Raising a lower bound a few Pauli strings at a time: 6 electrons in 4 orbitals of ozone

Ozone (O₃, SMILES O=[O+][O-], with its heavy atoms numbered from the left). It lies in the yz plane. Bond lengths in Å: O1–O2, O2–O3 1.24. We keep 6 electrons in 4 atom-centred combinations of RHF/cc-pVDZ orbitals, and freeze the other 18. They are 1 = px(O1), 2 = px(O2), 3 = px(O3), 4 = p(O1).

With 3 up and 3 down electrons there are 16 determinants, which fit in 4 qubits. Qubits 1 and 2 say which orbital has no up electron, as 00, 10, 01 or 11 for orbitals 1 to 4, and qubits 3 and 4 say which has no down electron. In Pauli strings, with rounded coefficients in millihartree and without its constant or any very small terms, H is defined as the average of this sum and its image under the exchange of qubits 1 ↔ 3 and 2 ↔ 4:
−148 X1 − 37 Z1 − 10 X2 + 28 Z2 − 147 X1X2 − 148 X1Z2 − 147 Y1Y2 − 10 Z1X2 + 90 Z1Z2 − 2 X1Z3 + 64 Z1Z3 + 2 X1Z4 + 2 Z1X4 − 90 Z1Z4 − 2 X2Z4 + 67 Z2Z4 − 2 X1X2Z3 + 2 X1Z2X3 − 2 X1Z2Z3 + 2 X1X2Z4 + 2 X1Z2Z4 − 3 Z1Z2X3 − 2 Y1Y2Z3 + 2 Y1Y2Z4 + 2 Z1X2Z3 − 28 Z1Z2Z3 − 2 Z1X2Z4 + 2 Z1Z2X4 + 30 Z1Z2Z4 + 11 X1X2X3X4 − 18 Y1Y2X3X4 − 3 X1Z2Z3Z4 + 11 Y1Y2Y3Y4 + 2 Z1X2Z3Z4 + 185 Z1Z2Z3Z4

E₀ is the lowest eigenvalue of this H. Its energy is linear in the moments, the expectation values of Pauli strings. As H is real, we can take the state to be real, so that strings with an odd number of Y's have moment zero. We also average the state over the exchange, so that a string and its image have the same moment. Minimizing ⟨H⟩ over all values of the moments that meet a chosen set of necessary conditions is a semidefinite program, and gives a lower bound (the moment or sum-of-squares hierarchy, or bootstrap).

The conditions that we impose are:
- Box bounds: every moment is within ±1.
- The square O†O has ⟨O†O⟩ ≥ 0 for every real combination O of the operators in a chosen basis, so that their moment matrix ⟨A†B⟩ is positive semidefinite. The basis can hold 1 and any string on one or two qubits, times i if it has an odd number of Y's. Products follow from X² = Y² = Z² = 1, XY = iZ, YZ = iX and ZX = iY. A moment enters the program when it first appears in H or in a condition, so a larger basis can bring new unknowns. So we test a candidate on the known part of its matrix, leaving out the operators whose products with it are new moments.

This H is small enough to diagonalize, so we do that first. To make a trial state, we take the main kets of the exact lowest state, and optimize and round their amplitudes. This trial state, which we don't normalize, gives an upper bound. Its kets give the qubits in order, with Z = 1 on 0 and Z = −1 on 1.
ψ = 50|0100⟩ + 50|0001⟩ + 39|1000⟩ + 39|0010⟩ + 39|0110⟩ + 39|1001⟩ + 27|1010⟩ + 16|0000⟩ + 16|0101⟩
Its energy is U ≈ −489.397. By the gap we mean U minus the lower bound, and by a gain or loss a rise or fall of the lower bound. We also use E₀ to judge our progress and decide when to stop.

We start with these operators in the basis:
Basis: 1, X1, Z1, X2, Z2, X3, Z3, X4, Z4
The bound is then −1107.

At each step we look for single operators or small groups that would rule out the current minimizer, and shortlist them, mainly by cheap estimates that use ψ. We try each candidate by solving again, and keep the one that raises the bound most per operator. Those that we show or work through are picked afterwards: the winner, and a sample that favours large gains and violations. Choices are made before rounding, and ties or very near ties are broken arbitrarily. Gains, losses and computed bounds follow from the rounded gaps, so a very small gain or loss shows as zero. Moments, matrix entries, weights and other diagnostics are each rounded from unrounded values, so they can disagree in the last digits, or show as zero when small. Numbers are computed in floating point unless they are called proved. Proved bounds are rounded outwards, and the windows between them come from the printed numbers. By the minimizer we mean the optimal moments, taken near their analytic centre if they aren't unique.

The dual solution is a certificate: it writes ⟨H⟩ as the bound plus nonnegative terms, such as weighted squares. A term's slack is its value in ψ, so the slacks add up to the gap and show where the bound, or ψ, falls short. In a tight certificate, an operator's square can therefore have a large weight only if the operator nearly annihilates ψ. A certificate's split into squares isn't unique, so squares that we quote in different places can come from different splits.

Step 1. The gap is 618. We try 50 candidates, and show 9.
Terms with most slack, taking at most one from each block: 185(1 + ⟨Z1Z2Z3Z4⟩) has 129; the square of Z1 + Z3 − 0.44 Z2 − 0.44 Z4 + … with weight 40 has 116.
(a) The minimizer has ⟨Z1Z4⟩ = 1.00 (0.19 in ψ) and ⟨Y1Y2⟩ = 1 (0.59 in ψ; coefficient −147 in ⟨H⟩, counting every term with this moment). For O = Z2 − 0.7 Z3 + 0.7 iY1X2,
⟨O†O⟩ = 1.98 − 1.4⟨Z1Z4⟩ − 1.4⟨Y1Y2⟩ = 1.98 − 1.40 − 1.40 = −0.82, against 0.89 in ψ.
Adding iY1X2 would constrain ⟨Y1Y2⟩, whose box-bound term has slack 60. It gains 145.
(b) For O = Z1 − 0.7 Z4 + 0.7 iX1Y2,
⟨O†O⟩ = 1.98 − 1.4⟨Z1Z4⟩ − 1.4⟨Y1Y2⟩ = 1.98 − 1.40 − 1.40 = −0.82, against 0.89 in ψ.
Adding iX1Y2 would constrain ⟨Y1Y2⟩, whose box-bound term has slack 60. It gains 160.
Gains from other candidates: iY3 → 114; Y1Y2 → 91; Z1Z2 → 133; X1X3 → 21; iX1Y4 → 38; X1Z4 → 94; Z2X3 → 94.
We keep iX1Y2. To see why iX1Y2 and Z2 go together, note that iX1Y2|1000⟩ = Z2|0100⟩. These kets have amplitudes 39 and 50 in ψ, so they cancel in iX1Y2 − 0.78 Z2. Its square averages to 0.69 in ψ, against 1.0 for iX1Y2 alone. The new certificate has iX1Y2 in the square of iX1Y2 − 0.7 Z2 + 0.63 Z1 + 0.53 X1 + …, with weight 117, and its cross terms with iX1Y2 supply all of the coefficient −147 of ⟨Y1Y2⟩ in ⟨H⟩.

Step 2. The gap is 458. We try 51 candidates, and show 7.
Terms with most slack: 185(1 + ⟨Z1Z2Z3Z4⟩) has 129; the square of Z1 + 0.77 iX1Y2 + 0.69 Z3 − 0.59 X3 + … with weight 64 has 95; 28(1 − ⟨Z1Z2Z3⟩) has 33.
(a) The minimizer has ⟨Z1Z2X3⟩ = 1 (−0.39 in ψ; coefficient −3 in ⟨H⟩), ⟨Z1Z2⟩ = −0.92 (−0.31 in ψ) and ⟨X1⟩ = 0.95. For O = X3 − Z1Z2 − 1,
⟨O†O⟩ = 3 − 2⟨Z1Z2X3⟩ − 2⟨X1⟩ + 2⟨Z1Z2⟩ = 3.00 − 2.00 − 1.90 − 1.84 = −2.74, against 2.0 in ψ.
Adding Z1Z2 would constrain ⟨Z1Z2Z3⟩, ⟨Z1Z2Z4⟩, ⟨Z1Z2X3⟩ and ⟨Z1Z2X4⟩, whose box-bound terms have slack 33 + 17 + 4 + 2 = 56. It gains 118.
(b) The minimizer has ⟨Y1Y2Z4⟩ = −1 (0.39 in ψ; coefficient 2 in ⟨H⟩), ⟨Z1Z2Z3⟩ = 1 (−0.19 in ψ), ⟨Z1Z2Z4⟩ = −1 (−0.42 in ψ), ⟨X1X2⟩ = 0.71 and ⟨Z1Z4⟩ = 0.63. For O = Z1Z4 + 0.9 Z2 − 0.7 Z3 − 0.7 iX1Y2,
⟨O†O⟩ = 2.79 + 1.8⟨Z1Z2Z4⟩ − 1.4⟨Z1Z2Z3⟩ + 1.4⟨Y1Y2Z4⟩ − 1.26⟨Z1Z4⟩ − 1.26⟨X1X2⟩ = 2.79 − 1.80 − 1.40 − 1.40 − 0.79 − 0.89 = −3.49, against 1.9 in ψ.
Adding Z1Z4 would constrain ⟨Z1Z2Z3⟩, ⟨Z1Z2Z4⟩, ⟨Y1Y2Z4⟩, ⟨X1Z2Z3⟩ and ⟨Z1X2Z4⟩, whose box-bound terms have slack 33 + 17 + 3 + 2 + 2 = 57. It gains 68.
Gains from other candidates: iY3 → 87; X1X2 → 16; Z1Z3 → 50; Z2X4 → 5; iY3Z4 → 81.
We keep Z1Z2.

Step 3. The gap is 340. We try 50 candidates, and show 11.
(a) The minimizer has ⟨X1Z2X3⟩ = −1 (0.32 in ψ; coefficient 2 in ⟨H⟩), ⟨X1X2Z4⟩ = −1 (0.39 in ψ; coefficient 2 in ⟨H⟩), ⟨X1Z2Z4⟩ = −1 (−0.04 in ψ; coefficient 2 in ⟨H⟩), ⟨X1X4⟩ = −0.32 and ⟨X1Z4⟩ = −0.47. For O = X1Z4 + 0.7 Z2 + 0.7 X3 + 0.6 X2,
⟨O†O⟩ = 2.34 + 1.4⟨X1Z2Z4⟩ + 1.4⟨X1Z2X3⟩ + 1.2⟨X1X2Z4⟩ + 0.98⟨X1Z4⟩ + 0.84⟨X1X4⟩ = 2.34 − 1.40 − 1.40 − 1.20 − 0.46 − 0.27 = −2.39, against 3.5 in ψ.
Adding X1Z4 would constrain ⟨X1X2Z4⟩, ⟨X1Z2X3⟩ and ⟨X1Z2Z4⟩, whose box-bound terms have slack 3 + 3 + 2 = 8. It gains 22.
(b) The minimizer has ⟨Z1Z2⟩ = −0.73 (−0.31 in ψ) and ⟨Z1Z2Z3Z4⟩ = −1 (−0.30 in ψ). For O = Z1Z2 + Z3Z4 + 0.9,
⟨O†O⟩ = 2.81 + 2⟨Z1Z2Z3Z4⟩ + 3.6⟨Z1Z2⟩ = 2.81 − 2.00 − 2.63 = −1.82, against 1.1 in ψ.
Adding Z3Z4 would constrain ⟨Z1Z2Z3Z4⟩, whose box-bound term has slack 129. It gains 89.
Gains from other candidates: X1X2 → 9; X1Z2 and Z3Z4 → 113; X1Z3, Z1Z3 and Z2Z4 → 83; iX1Y4 → 3; X1Z4, Z1Z4 and Z2Z3 → 89; iY1X4 → 3; X2Z3 → 8; Z2Z4 → 6; X3Z4 → 41.
We keep Z3Z4. The new certificate has Z3Z4 in the square of Z1Z2 + Z3Z4 + 0.08 Z2 + 0.59 + …, with weight 93.

Step 4. The gap is 251.4. We try 50 candidates, and show 11.
Terms with most slack: the square of Z3Z4 + 0.97 Z1Z2 + 0.17 Z1 + 0.56 + … with weight 82 has 100.
(a) The minimizer has ⟨Z1Z2Z3Z4⟩ = −0.85 (−0.30 in ψ) and ⟨X1⟩ = 0.71. For O = Z3Z4 + 0.8 Z1Z2 − 0.6 iY3Z4,
⟨O†O⟩ = 2 + 1.6⟨Z1Z2Z3Z4⟩ − 1.2⟨X1⟩ = 2.00 − 1.36 − 0.85 = −0.21, against 0.81 in ψ.
Adding iY3Z4 would bring in the new moment ⟨X1Y2Y3Z4⟩. It gains 62.3.
(b) The minimizer has ⟨X1Z2⟩ = 0.81 (0.59 in ψ; coefficient −148 in ⟨H⟩), ⟨Z2⟩ = 0.24 and ⟨Z1Z2Z3⟩ = −0.35. For O = Z1Z2 − 0.9 iY1 + 0.8 Z3Z4 + 0.5 Z1,
⟨O†O⟩ = 2.7 − 1.8⟨X1Z2⟩ + 1.6⟨Z1Z2Z3Z4⟩ + ⟨Z2⟩ − 0.9⟨X1⟩ + 0.8⟨Z1Z2Z3⟩ = 2.70 − 1.46 − 1.36 + 0.24 − 0.64 − 0.28 = −0.80, against 0.78 in ψ.
Adding iY1 gains 79.9.
Gains from other candidates: iY2 → 40.9; iY4 → 17.5; X1Z2 → 24.3; iY1Z2 → 69.9; X1X3 → 23.1; Z1Z3 → 15.5; Z1Z4 and Z2Z3 → 56.0; iY2X3 → 1.9; iY2Z4 → 13.1.
We keep iY1. Note that iY1|1001⟩ = Z1|0001⟩. These kets have amplitudes 39 and 50 in ψ, so they cancel in iY1 − 0.78 Z1. Its square averages to 0.69 in ψ, against 1.0 for iY1 alone. The new certificate has iY1 in the square of iY1 − 0.89 Z1 − 0.8 Z1Z2 − 0.67 iX1Y2 + …, with weight 79, and its cross terms with iY1 supply −126 of the coefficient −148 of ⟨X1Z2⟩ in ⟨H⟩.

In tables, O combines the new operators, and perhaps some already in the basis, so that its square has a negative average at the minimizer.

Step 5. The gap is 171.5. We try 51 candidates, and show 7.
The off-diagonal moments that lower the minimizer's energy most, relative to ψ, are ⟨X1⟩ = 0.73 (0.59 in ψ; coefficient −148 in ⟨H⟩), ⟨X1X2⟩ = 0.73 (0.59 in ψ; coefficient −147 in ⟨H⟩), ⟨X1X2X3X4⟩ = −1 (0.32 in ψ; coefficient 11 in ⟨H⟩) and ⟨Y1Y2Y3Y4⟩ = −1 (0.32 in ψ; coefficient 11 in ⟨H⟩).
add | O | ⟨O†O⟩ | in ψ | gain
iY4 | iY4 − Z4 − 0.9 Z3Z4 − 0.7 Z1Z2 − 0.6 Z2 | −0.50 | 1.0 | 6.5
X1Z2 | X1Z2 + 0.8 Z4 − 0.8 Z3Z4 | −1.3 | 2.3 | 9.0
iY1Z2 | Z1Z2 − 0.8 iY1Z2 + 0.8 Z3Z4 + 0.6 X2 | −0.50 | 0.41 | 37.9
Z1Z3 | Z1Z3 + 0.8 X2 + 0.8 iX1Y2 | −1.5 | 1.2 | 4.1
Z2X3 | Z2X3 + 0.9 X4 − 0.7 X3 + 0.7 Z4 | −2.0 | 1.7 | 11.6
X3Z4 | X3Z4 + 0.8 Z2 − 0.8 Z1Z2 | −1.3 | 2.3 | 9.1
iZ3Y4 | Z3Z4 + 0.8 Z1Z2 − 0.8 iZ3Y4 + 0.6 X3 | −0.58 | 0.41 | 8.7
We keep iY1Z2. The new certificate has iY1Z2 in the square of Z1Z2 + 0.82 Z3Z4 − 0.53 iY1Z2 − 0.45 iY1 + …, with weight 94, and its cross terms with iY1Z2 supply −100 of the coefficient −148 of ⟨X1⟩ in ⟨H⟩.

Step 6. The gap is 133.6. We try 50 candidates, and show 9.
Terms with most slack: the square of iX1Y2 − 0.69 Z2 + 0.59 Z1 − 0.55 Z1Z2 + … with weight 90 has 42; 11(1 + ⟨X1X2X3X4⟩) has 14.
add | O | ⟨O†O⟩ | in ψ | gain
iY1X2 | Z2 − 0.8 iX1Y2 + 0.8 iY1X2 − 0.7 Z1 + 0.7 Z4 | −0.31 | 0.27 | 23.1
iY1X2, Z1Z4, Z2Z3 | Z1Z4 + Z2Z3 − 0.8 iX1Y2 + 0.8 iY1X2 | −4.0 | 3.5 | 58.9
X1Z3 | X1Z3 − 0.7 X2 − 0.7 Z2 | −0.82 | 1.3 | 5.9
Z1Z3 | Z1Z3 + 0.9 X2 − 0.9 iY1Z2 | −2.0 | 1.2 | 4.7
iZ1Y4 | Z3Z4 + 0.8 iZ1Y4 + 0.6 Z1Z2 + 0.4 | −0.51 | 1.4 | 2.0
Z1Z4 | Z1Z4 − 0.9 X2 + 0.9 iY1Z2 | −2.0 | 1.1 | 12.6
Z2Z3 | Z2Z3 − 0.6 X1 − 0.6 X4 − 0.6 iX1Y2 | −1.6 | 1.5 | 22.2
X2X4 | X2 + X4 − X2X4 − 1 | −0.61 | 1.7 | 1.1
Z2X4 | Z2X4 + 0.7 X3 − 0.7 Z3 | −0.82 | 2.2 | 3.8
We keep iY1X2. Note that iY1X2|1000⟩ = −Z2|0100⟩. These kets have amplitudes 39 and 50 in ψ, so they cancel in iY1X2 + 0.78 Z2. Its square averages to 0.69 in ψ, against 1.0 for iY1X2 alone. The new certificate has iY1X2 in the square of Z2 − 0.88 iX1Y2 − 0.85 Z1 + 0.83 iY1X2 + …, with weight 44, and its cross terms with iY1X2 supply −72 of the coefficient −147 of ⟨Y1Y2⟩ in ⟨H⟩.

Step 7. The gap is 110.5. We try 49 candidates, and show 9.
(a) The minimizer has ⟨X1X2Z3⟩ = 1 (0.25 in ψ; coefficient −2 in ⟨H⟩), ⟨X1Z2Z3⟩ = 1 (0.25 in ψ; coefficient −2 in ⟨H⟩), ⟨Z1X2Z4⟩ = 1 (0.25 in ψ; coefficient −2 in ⟨H⟩) and ⟨X1X4⟩ = 0.09. For O = Z2Z3 − 0.6 X1 − 0.6 X4 − 0.6 iX1Y2,
⟨O†O⟩ = 2.08 − 1.2⟨X1Z2Z3⟩ − 1.2⟨Z1X2Z4⟩ − 1.2⟨X1X2Z3⟩ + 0.72⟨X1X4⟩ = 2.08 − 1.20 − 1.20 − 1.20 + 0.06 = −1.46, against 1.5 in ψ.
Adding Z2Z3 would constrain ⟨X1X2Z3⟩, ⟨X1Z2Z3⟩, ⟨Y1Y2Z3⟩ and ⟨Z1X2Z4⟩, whose box-bound terms have slack 2 + 2 + 2 + 2 = 8. It gains 29.3.
(b) The minimizer has ⟨Y1Y2Z4⟩ = −1 (0.39 in ψ; coefficient 2 in ⟨H⟩) and ⟨X1Z2⟩ = 0.53. For O = Z1Z4 − 0.9 X2 − 0.9 iX1Y2,
⟨O†O⟩ = 2.62 − 1.8⟨Z1X2Z4⟩ + 1.8⟨Y1Y2Z4⟩ − 1.62⟨X1Z2⟩ = 2.62 − 1.80 − 1.80 − 0.86 = −1.84, against 1.9 in ψ.
Adding Z1Z4 would constrain ⟨X1X2Z4⟩, ⟨Y1Y2Z4⟩, ⟨X1Z2Z4⟩, ⟨X1Z2Z3⟩ and ⟨Z1X2Z4⟩, whose box-bound terms have slack 3 + 3 + 2 + 2 + 2 = 12. It gains 12.1.
Gains from other candidates: X1X2 and X3X4 → 13.0; X1Z2, Z1X2 and iY1Z4 → 20.2; Z1X3 → 4.1; Z1Z3 → 6.8; X2X3 → 2.0; X3X4 → 4.0; X3Z4 → 8.9.
We keep Z2Z3. The new certificate has Z2Z3 in the square of Z3Z4 + 0.97 Z1Z2 − 0.62 iY1 + 0.31 Z2Z3 + …, with weight 79.

Step 8. The gap is 81.2. We try 48 candidates, and show 11.
Terms with most slack: 11(1 + ⟨X1X2X3X4⟩) has 14; 11(1 + ⟨Y1Y2Y3Y4⟩) has 14.
(a) The minimizer has ⟨Y1Y2Z4⟩ = −1 (0.39 in ψ; coefficient 2 in ⟨H⟩), ⟨Z2⟩ = 0.25 and ⟨Y1Y2⟩ = 0.62. For O = Y1Y2 + 0.9 Z4 − 0.7,
⟨O†O⟩ = 2.3 + 1.8⟨Y1Y2Z4⟩ − 1.4⟨Y1Y2⟩ − 1.26⟨Z2⟩ = 2.30 − 1.80 − 0.87 − 0.32 = −0.69, against 1.8 in ψ.
Adding Y1Y2 would bring in the new moments ⟨Y1Y2X3⟩, ⟨Y1Y2X4⟩ and ⟨Y1Y2Z3Z4⟩, and constrain ⟨Y1Y2Z4⟩, whose box-bound term has slack 3. It gains 2.4.
(b) The minimizer has ⟨X1Z2Z4⟩ = −1 (−0.04 in ψ; coefficient 2 in ⟨H⟩), ⟨X1X2Z4⟩ = −1 (0.39 in ψ; coefficient 2 in ⟨H⟩) and ⟨X1X3⟩ = −0.15. For O = Z2Z4 + 0.6 X1 + 0.6 X3 + 0.6 iX1Y2,
⟨O†O⟩ = 2.08 + 2.4⟨X1Z2Z4⟩ + 1.2⟨X1X2Z4⟩ + 0.72⟨X1X3⟩ = 2.08 − 2.40 − 1.20 − 0.11 = −1.63, against 2.7 in ψ.
Adding Z2Z4 would constrain ⟨X1X2Z4⟩, ⟨Y1Y2Z4⟩ and ⟨X1Z2Z4⟩, whose box-bound terms have slack 3 + 3 + 2 = 8. It gains 13.2.
Gains from other candidates: Y1Y2 and Y3Y4 → 10.7; Z1X2 and iY1Z4 → 9.0; X1X3 → 2.3; iY1X3 → 1.6; X1Z4 → 9.6; Z1Z4 → 6.5; X2Z4 → 6.2; iZ2Y4 → 0.9; iX3Y4 → 2.3.
We keep Z2Z4.

Step 9. The gap is 68.0. We try 45 candidates, and show 10.
(a) The minimizer has ⟨X1X2X3X4⟩ = −1 (0.32 in ψ; coefficient 11 in ⟨H⟩) and ⟨X1X2⟩ = 0.59. For O = X1X2 + X3X4 − 0.8,
⟨O†O⟩ = 2.64 + 2⟨X1X2X3X4⟩ − 3.2⟨X1X2⟩ = 2.64 − 2.00 − 1.89 = −1.25, against 1.4 in ψ.
Adding X1X2 and X3X4 would bring in the new moments ⟨X1X2X3⟩, ⟨X1X2X4⟩ and ⟨X1X2Z3Z4⟩, and constrain ⟨X1X2X3X4⟩, whose box-bound term has slack 14. They gain 12.5, and separately they gain 0.4 and 1.7.
(b) The minimizer has ⟨Z1X2Z3⟩ = −1 (0.01 in ψ; coefficient 2 in ⟨H⟩), ⟨Z1⟩ = 0.35, ⟨Z1X2⟩ = 0.56, ⟨Z1X4⟩ = 0.02 and ⟨X2X4⟩ = 0.07. For O = Z1Z3 + 0.8 X4 + 0.6 X2 − 0.5 Z3,
⟨O†O⟩ = 2.25 + 2.8⟨Z1X2Z3⟩ − ⟨Z1⟩ + 0.96⟨X2X4⟩ − 0.8⟨Z1X2⟩ − 0.6⟨Z1X4⟩ = 2.25 − 2.80 − 0.35 + 0.07 − 0.45 − 0.01 = −1.29, against 1.9 in ψ.
Adding Z1Z3 would constrain ⟨Z1X2Z3⟩, whose box-bound term has slack 2. It gains 7.7.
Gains from other candidates: X1Z2 → 6.2; Y1Y2 and Y3Y4 → 13.1; iZ1Y2 → 3.9; X1Z3 → 5.2; X1Z4 → 5.6; Z1Z4 → 6.9; X2Z3 → 2.4; iY2Z3 → 2.6.
We keep Z1Z3.

Step 10. The gap is 60.3. We try 46 candidates, and show 10.
Terms with most slack: 11(1 + ⟨X1X2X3X4⟩) has 14; 11(1 + ⟨Y1Y2Y3Y4⟩) has 14; 18(1 − ⟨Y1Y2X3X4⟩) has 12.
Off the diagonal, the energy is lowered most by ⟨X1X2X3X4⟩ = −1 (0.32 in ψ; coefficient 11 in ⟨H⟩), ⟨Y1Y2Y3Y4⟩ = −1 (0.32 in ψ; coefficient 11 in ⟨H⟩) and ⟨Y1Y2X3X4⟩ = 1 (0.32 in ψ; coefficient −18 in ⟨H⟩).
add | O | ⟨O†O⟩ | in ψ | gain
X1X2, X3X4 | X1X2 + X3X4 − 0.8 | −1.3 | 1.4 | 12.2
X1Z2 | X1Z2 + 0.7 X3 − 0.7 Z3Z4 − 0.7 | −2.0 | 1.8 | 6.2
Y1Y2, Y3Y4 | Y1Y2 + Y3Y4 − 0.8 | −1.3 | 1.4 | 12.1
X1X3 | X1X3 + 0.8 Z2 + 0.8 Z4 | −1.3 | 2.9 | 2.2
X1Z3 | X1Z3 − 0.9 Z2Z4 − 0.5 Z3 − 0.5 Z2Z3 | −1.1 | 1.3 | 3.8
Z1X3 | Z1X3 + 0.8 iY1Z2 − 0.7 Z1 − 0.7 Z2Z4 | −2.1 | 1.8 | 4.8
X1Z4 | X1Z4 + 0.8 X3 − 0.7 Z4 − 0.7 Z2Z3 | −2.1 | 1.8 | 6.5
Z1Z4 | Z1Z3 + Z2Z3 + Z2Z4 + 0.9 Z1Z4 − 0.2 iY1 | −0.23 | 0.28 | 3.2
X2X3 | iX1Y2 − X2X3 + 0.8 X2 | −1.1 | 1.4 | 2.1
X3Z4 | X3Z4 + 0.7 X1 − 0.7 Z1Z2 − 0.7 | −2.0 | 1.8 | 6.0
We keep X1Z4. Note that X1Z4|1001⟩ = Z4|0001⟩. These kets have amplitudes 39 and 50 in ψ, so they cancel in X1Z4 − 0.78 Z4. Its square averages to 0.69 in ψ, against 1.0 for X1Z4 alone. The new certificate has X1Z4 in the square of Z4 − 0.8 iY1 − 0.76 X1Z4 + 0.68 Z2Z3 + …, with weight 2.9, and its cross terms with X1Z4 supply all of the coefficient −3 of ⟨X1Z2Z3Z4⟩ in ⟨H⟩.

Step 11. The gap is 53.8. We try 43 candidates, and show 5.
add | O | ⟨O†O⟩ | in ψ | gain
X1X2, Y1Y2, X3X4 | X3X4 + 0.8 X1X2 − 0.8 Y1Y2 | −1.4 | 1.9 | 28.9
X1X2, X3X4 | X1X2 + X3X4 − 0.8 | −1.4 | 1.4 | 15.7
Z1X2 | Z1X2 + 0.9 Z3Z4 − 0.7 iY1 + 0.5 Z1Z2 | −0.85 | 0.60 | 2.9
Z1Z4 | Z2Z4 + 0.9 Z1Z3 + 0.9 Z1Z4 + 0.8 Z2Z3 − 0.4 X1Z4 | −0.31 | 0.23 | 5.2
X2Z4 | X2Z4 + 0.9 Z1Z3 − 0.7 X1Z4 + 0.5 Z2Z4 | −0.85 | 0.60 | 3.0
We keep X1X2, Y1Y2 and X3X4. Note that X1X2|1000⟩ = |0100⟩. These kets have amplitudes 39 and 50 in ψ, so they cancel in X1X2 − 0.78. Its square averages to 0.69 in ψ, against 1.0 for X1X2 alone. The new certificate has X1X2 in the square of Z2Z4 − 0.94 X1X2 − 0.79 Z1Z2 + 0.8 + …, with weight 25.

Step 12. The gap is 24.85. We try 43 candidates, and show 6.
Off the diagonal, the energy is lowered most by ⟨Y1Y2Y3Y4⟩ = −1 (0.32 in ψ; coefficient 11 in ⟨H⟩), ⟨Y1Y2⟩ = 0.68 (0.59 in ψ; coefficient −147 in ⟨H⟩) and ⟨X1X2X3X4⟩ = −0.05 (0.32 in ψ; coefficient 11 in ⟨H⟩).
add | O | ⟨O†O⟩ | in ψ | gain
Z1X2 | Z1X2 + 0.9 Z3Z4 − 0.7 iY1 + 0.6 Z1Z2 | −0.77 | 0.57 | 1.60
iY1X3 | iY1 − 0.9 Z1Z2 − 0.8 Y1Y2 + 0.6 X3X4 − 0.5 Z1 − 0.5 iY1X3 | −0.085 | 0.44 | 0.40
Z1Z4 | Z1Z3 + Z1Z4 + Z2Z3 + Z2Z4 − 0.2 iY1 | −0.19 | 0.29 | 2.40
X2Z4 | X2Z4 + 0.9 Z1Z3 − 0.7 X1Z4 + 0.6 Z2Z4 | −0.77 | 0.57 | 1.66
Y3Y4 | Y1Y2 + Y3Y4 − 0.9 | −1.6 | 1.3 | 13.92
Z3X4 | Z1Z2 + 0.8 Z3X4 − 0.4 iY1 − 0.3 iY1Z2 | −0.41 | 0.74 | 1.65
We keep Y3Y4. The new certificate has Y3Y4 in the square of Y3Y4 − 0.99 iY1X2 + 0.5 Y1Y2 − 1.15 + …, with weight 11, and its cross terms with Y3Y4 supply all of the coefficient 11 of ⟨Y1Y2Y3Y4⟩ in ⟨H⟩.

If a square averages to −v at the minimizer, forcing it up to zero should raise the bound by about kv²/2, where k is its stiffness. A new operator often gains more than that, since it allows other squares too. One extra solve gives the stiffness of every square: 1/k = gᵀ(∇²Φ)⁻¹g, where g is the gradient of that average with respect to the independent moments, and Φ = −μ Σ log det is the interior-point solver's barrier, summed over the blocks and scalar inequalities, at the central path's point with μ = gap/200. These estimates can be a poor guide, so we leave them out at steps where box bounds account for much of the gap.

Step 13. The gap is 10.93. We try 43 candidates, and show 9.
Off the diagonal, the energy is lowered most by ⟨X1X2⟩ = 0.613 (0.589 in ψ; coefficient −147 in ⟨H⟩), ⟨Y1Y2Y3Y4⟩ = 0.06 (0.32 in ψ; coefficient 11 in ⟨H⟩), ⟨Y1Y2X3X4⟩ = 0.46 (0.32 in ψ; coefficient −18 in ⟨H⟩) and ⟨X1X2X3X4⟩ = 0.12 (0.32 in ψ; coefficient 11 in ⟨H⟩).
add | lowest eigenvector of the enlarged matrix | eigenvalue −v | eigenvector's square in ψ | k | kv²/2 | gain
iY4 | 0.4 X1 − 0.4 X3X4 − 0.4 iY4 − 0.4 X1Z4 + … | −0.057 | 0.039 | 190 | 0.31 | 0.55
Z1X2 | 0.6 Z1X2 + 0.6 Z3Z4 − 0.3 iY1 + 0.2 Z1Z2 + … | −0.47 | 0.11 | 100 | 11 | 1.78
iY1Z3 | 0.5 Z2Z4 − 0.4 Z1Z2 + 0.4 Z1Z3 − 0.2 iY1Z3 + … | −0.010 | 0.023 | 6100 | 0.31 | 0.55
X1X4 | 0.5 X1 − 0.4 X1X4 − 0.4 X3X4 − 0.3 + … | −0.15 | 0.17 | 11 | 0.12 | 0.54
Z1X4 | 0.6 Z1X4 + 0.6 Z2Z3 − 0.2 X4 − 0.2 Z1 + … | −0.23 | 0.33 | 85 | 2.2 | 0.74
Z1Z4 | 0.5 Z2Z4 + 0.5 Z2Z3 + 0.5 Z1Z3 + 0.4 Z1Z4 + … | −0.089 | 0.017 | 360 | 1.4 | 2.73
X2Z4 | 0.6 X2Z4 + 0.6 Z1Z3 − 0.3 X1Z4 + 0.3 Z2Z4 + … | −0.44 | 0.13 | 120 | 12 | 1.72
Z2X4 | 0.6 Z1Z3 + 0.6 Z2X4 + 0.3 Z2Z4 − 0.2 X3 + … | −0.33 | 0.20 | 120 | 6.5 | 2.19
Z3X4 | 0.7 Z1Z2 + 0.6 Z3X4 − 0.2 Y3Y4 − 0.2 iY1 + … | −0.46 | 0.094 | 100 | 11 | 1.68
We keep Z1Z4. The new certificate has Z1Z4 in the square of Z2Z4 + 0.85 Z1Z3 + 0.83 Z2Z3 + 0.75 Z1Z4 + …, with weight 19.

Step 14. The gap is 8.20. We try 42 candidates, and show 8.
Off the diagonal, the energy is lowered most by ⟨X1X2X3X4⟩ = 0.09 (0.32 in ψ; coefficient 11 in ⟨H⟩), ⟨Y1Y2Y3Y4⟩ = 0.10 (0.32 in ψ; coefficient 11 in ⟨H⟩) and ⟨Y1Y2X3X4⟩ = 0.44 (0.32 in ψ; coefficient −18 in ⟨H⟩).
add | eigenvector | −v | in ψ | k | kv²/2 | gain
Z1X2 | 0.6 Z1X2 + 0.6 Z3Z4 − 0.3 iY1 − 0.2 Y1Y2 + … | −0.48 | 0.10 | 130 | 15 | 1.77
iZ1Y2 | 0.5 X1 − 0.4 iZ1Y2 + 0.3 Z1Z2 − 0.3 Y1Y2 + … | −0.028 | 0.042 | 880 | 0.34 | 0.77
X1X3 | 0.4 X1X3 − 0.4 X3 − 0.3 X1 + 0.3 X1X2 + … | −0.059 | 0.092 | 49 | 0.09 | 0.28
Z1X3 | 0.5 X1X2 + 0.4 iX1Y2 − 0.3 Y1Y2 + 0.3 Z1X3 + … | −0.028 | 0.075 | 1600 | 0.63 | 0.77
iZ1Y4, iZ2Y4 | 0.5 Z2Z4 + 0.4 Z1Z3 + 0.4 Z1Z4 + 0.4 Z2Z3 + … | −0.052 | 0.012 | 1800 | 2.4 | 2.98
X2X3 | 0.5 X1X2 − 0.3 Y3Y4 + 0.3 Z1Z2 + 0.3 X2X3 + … | −0.021 | 0.14 | 200 | 0.04 | 0.17
Z2X4 | 0.6 Z1Z3 + 0.6 Z2X4 + 0.2 Z2Z4 − 0.2 X3 + … | −0.37 | 0.19 | 160 | 11 | 2.76
Z3X4 | 0.7 Z1Z2 + 0.6 Z3X4 − 0.2 Y3Y4 − 0.2 iY1 + … | −0.49 | 0.087 | 140 | 17 | 1.90
We keep Z2X4. The new certificate has Z2X4 in the square of iX1Y2 − 0.82 Z1Z2 − 0.74 Z2 + 0.48 Z2X4 + …, with weight 12.

Step 15. The gap is 5.44. We try 42 candidates, and show 9.
Off the diagonal, the energy is lowered most by ⟨Y1Y2Y3Y4⟩ = 0.07 (0.32 in ψ; coefficient 11 in ⟨H⟩), ⟨Y1Y2X3X4⟩ = 0.42 (0.32 in ψ; coefficient −18 in ⟨H⟩), ⟨X1X2⟩ = 0.601 (0.589 in ψ; coefficient −147 in ⟨H⟩) and ⟨X1X2X3X4⟩ = 0.16 (0.32 in ψ; coefficient 11 in ⟨H⟩).
add | eigenvector | −v | in ψ | k | kv²/2 | gain
X1X3 | 0.5 X1X3 − 0.4 X3 − 0.3 X1 + 0.4 + … | −0.059 | 0.071 | 38 | 0.07 | 0.21
X1Z3, X2Z3 | 0.5 X2Z3 − 0.4 X2 − 0.4 X1Z3 + 0.3 + … | −0.050 | 0.016 | 510 | 0.64 | 1.00
iY1X3, Z1X3 | 0.5 iY1X3 − 0.5 Z1X3 − 0.4 Z1Z2 − 0.3 iY1 + … | −0.089 | 0.031 | 60 | 0.24 | 1.20
iX1Y4 | 0.4 X3X4 − 0.4 X1Z4 + 0.3 iX1Y4 − 0.6 + … | −0.048 | 0.029 | 490 | 0.56 | 0.48
iZ1Y4 | 0.5 Z2Z4 + 0.5 Z1Z4 + 0.5 Z1Z3 − 0.2 iZ1Y4 + … | −0.026 | 0.0093 | 4700 | 1.6 | 1.69
X2X3 | 0.4 X2X3 − 0.4 Z2 − 0.3 X3 + 0.3 + … | −0.060 | 0.067 | 100 | 0.18 | 0.34
iY2Z3 | 0.5 Z2Z4 + 0.4 Z2Z3 + 0.4 Z1Z3 − 0.2 iY2Z3 + … | −0.024 | 0.015 | 5000 | 1.4 | 1.61
X2Z4 | 0.6 X1Z4 − 0.5 Z2Z4 − 0.4 X2Z4 − 0.3 Z1Z3 + … | −0.020 | 0.021 | 760 | 0.15 | 0.40
iY2Z4 | 0.6 Z2Z4 + 0.4 Z1Z3 − 0.4 X1Z4 − 0.3 iY2Z4 + … | −0.036 | 0.020 | 1100 | 0.71 | 1.77
We keep iY2Z4.

Steps 16 to 19, showing only what we keep:
step | gap | add | O | ⟨O†O⟩ | in ψ | gain
16 | 3.67 | X3Z4 | (no short one found with round coefficients and a sizeable violation) | – | – | 1.36
17 | 2.310 | Z1X3 | (no short one found with round coefficients and a sizeable violation) | – | – | 0.695
18 | 1.615 | iX2Y4 | (no short one found with round coefficients and a sizeable violation) | – | – | 0.574
19 | 1.041 | iY1Z4 | (no short one found with round coefficients and a sizeable violation) | – | – | 0.341

With 21 operators added, the bound is −490.097 and the gap is 0.700. We stop here to keep the program small.

Putting every allowed operator into the basis would leave a gap of 0.057.

To see which of the first 18 choices still matter, we take each out of the final basis in turn:
operators | gain when added | loss if removed now
iX1Y2 | 160 | 1.545
Z1Z2 | 118 | 3.26
Z3Z4 | 89 | 7.77
iY1 | 79.9 | 2.34
iY1Z2 | 37.9 | 3.81
iY1X2 | 23.1 | 2.209
Z2Z3 | 29.3 | 10.68
Z2Z4 | 13.2 | 6.92
Z1Z3 | 7.7 | 11.43
X1Z4 | 6.5 | 2.30
X1X2, Y1Y2, X3X4 | 28.9 | 40.8
Y3Y4 | 13.92 | 14.57
Z1Z4 | 2.73 | 5.70
Z2X4 | 2.76 | 2.48
iY2Z4 | 1.77 | 0.336
X3Z4 | 1.36 | 1.624
Z1X3 | 0.695 | 0.779
iX2Y4 | 0.574 | 0.561

A cheaper search takes the candidate with the highest score per operator at each step, without trying the others. Let −v be the lowest eigenvalue that the candidate's block would have at the minimizer, and s the average in ψ of that eigenvector's square. From the same start, each score picks up to 13 operators, and stops sooner if it finds no candidate that fits. These are its picks, and the gap after each:
By the violation v: X1Z4 → 524; Z2Z3 → 463; iZ1Y2 → 419; X1Z3 → 403; Z1Z4 → 306; X2Z3 → 285.2; Z1Z3 → 226.6; Z2Z4 → 149.0; Y1Y2 and Y3Y4 → 111.5; X1X2 and X3X4 → 76.1; Z1Z2 → 43.9.
By the relative violation v/(v + s): Z2Z4 → 544; iY1X2 → 449; Z1Z2 → 355; Z3Z4 → 267.3; iY1Z2 → 166.8; iY2Z4 → 159.2; Z1Z3 → 149.6; iY1 → 104.9; iZ1Y2 → 89.6; Z1X2 → 86.7; Z2Z3 → 62.2; Y1Y2 → 59.6; X3X4 → 47.0.
By their product v²/(v + s): Z1Z2 → 485; Z2X3 → 453; Z1Z4 → 442; iZ3Y4 → 406; Z3Z4 → 210.2; Z1X3 → 198.6; Z2Z4 → 156.7; Z1Z3 and Z2X4 → 119.7; Z2Z3 → 89.5; X1X2 and X3X4 → 60.7; Y3Y4 → 44.7.
The search above left 24.85 after 13 operators.

The sum-of-squares certificate for the conditions that we chose, rounded to rational numbers and verified in exact arithmetic, proves E₀ ≥ −490.097. These are some of its main squares:
weight | operator | slack
70 | Z1Z2 − 0.58 iY1Z2 + 0.48 Z3Z4 − 0.44 iY1 + … | 0.15
44 | Z2Z4 + 0.74 Z1Z3 + 0.71 Z1Z4 + 0.53 Z2Z3 + … | 0.06
19 | X3X4 + 0.58 Z3Z4 + 0.5 Y3Y4 − 1.1 + … | 0.13
15 | iY1X2 − 0.69 Y1Y2 − 0.67 Y3Y4 + 0.73 + … | 0.24
5.7 | iX1Y2 − 0.97 X3 − 0.92 Z2 − 0.85 Z3Z4 + … | 0.11
1.5 | X2 − 0.91 X1X2 − 0.85 X1 + 0.99 + … | 0.01

With the trial state, we have proved −490.097 ≤ E₀ ≤ −489.396, a window of 0.701. Our earlier diagonalization gave E₀ ≈ −489.454, so the lower bound is off by 0.643 and the upper by 0.058.